Is there a gap in a four-state chain with the moves 02 ↔ 20 and 13 ↔ 31?

Each site of an infinite chain has the states |0⟩, |1⟩, |2⟩, |3⟩, and H = Σhᵢ, where hᵢ acts on 2 consecutive sites as P₁ + P₂ + P₃, with orthogonal projectors on
P₁: |02⟩ − 2|20⟩
P₂: 3|13⟩ − 2|31⟩
P₃: the span of |03⟩, |23⟩, |30⟩
Bound Δ, the infimum of the positive spectrum over all finite defects and domain walls between zero-energy states.

All bounds are rounded outwards (lower ones down, upper ones up).

The moves conserve the counts N(1), N(2) and N(3). Up to period 3, the repeating patterns on which no term acts are 0, 1, 2, 3, 01, 12, 001, 011, 112 and 122.

Upper bounds. H maps a finite defect in such patterns only to other shapes and positions of it, and any positive level among these is at least Δ (z is the Bloch phase per step, tried at ±1). A search of hundreds of defects for low levels gave these examples:
- …000 13 000… and …000 31 000… form a closed class, which stays in place. On it 13H = [[22,−6], [−6,17]]. Here the lowest level is 1.
- …000 2 000… only hops, in steps of 1. On it 5H = 5 − 2z − 2z⁻¹. At z = 1 this is 1/5.
- …111 3 111… only hops, in steps of 1. On it 13H = 13 − 6z − 6z⁻¹. At z = 1 this is 1/13.
- …333 111 000… reaches more than 1000 shapes. Keeping 3, 10, 40, 200, 1000 of them, always adding the narrowest neighbour (widths up to 4, 5, 8, 12, 20), and minimizing ⟨H²⟩/⟨H⟩, which ignores zero modes, gives Δ ≤ 0.433, 0.222, 0.0404, 0.0263, 0.0261.

On 3 sites, h₁+h₂ splits the strings on which it acts into connected classes:
002 020 200 (and 1 more with this spectrum): [[1,−2,0], [−2,5,−2], [0,−2,4]]/5, eigenvalues 0, 3/5, 7/5
003 (and 11 more with this spectrum): 1
013 031 (and 1 more with this spectrum): [[9,−6], [−6,17]]/13, characteristic polynomial 13x² − 26x + 9, eigenvalues (13 − 2√13)/13, (13 + 2√13)/13
021 201 (and 2 more with this spectrum): [[1,−2], [−2,4]]/5, eigenvalues 0, 1
023 203: [[6,−2], [−2,9]]/5, eigenvalues 1, 2
030 (and 2 more with this spectrum): 2
113 131 311 (and 1 more with this spectrum): [[9,−6,0], [−6,13,−6], [0,−6,4]]/13, eigenvalues 0, 7/13, 19/13
130 310: [[22,−6], [−6,4]]/13, characteristic polynomial 13x² − 26x + 4, eigenvalues (13 − 3√13)/13, (13 + 3√13)/13
302 320: [[6,−2], [−2,4]]/5, characteristic polynomial 5x² − 10x + 4, eigenvalues (5 − √5)/5, (5 + √5)/5

Lower bounds. Let εₘ be the least nonzero level of m consecutive terms with open ends. Terms more than 1 apart commute, so their products are ≥ 0, and ‖h‖ ≤ 1. Squaring the block and adding its translates, as Knabe did, then gives Δ ≥ (mεₘ − 1)/(m − 1), which no length below makes positive. A semidefinite program also looks for a γ for which H² − γH splits into positive m-term pieces and positive distant products, so Δ ≥ γ.
m | largest matrix | εₘ ≥ | in the class of | unknowns in the program | γ | seconds
2 | 3 | 0.1679 | 130 | 5 | fails (≈ −0.085) | 0.02
3 | 6 | 0.0485 | 1130 | 45 | fails (≈ −0.012) | 0.07
4 | 10 | 0.0173 | 11130 | 288 | fails (≈ −0.0025) | 0.3
5 | 20 | 0.00686 | 111130 | 1632 | fails (≈ −0.00062) | 2

So Δ ≤ 0.0261, and none of these lower bounds is positive.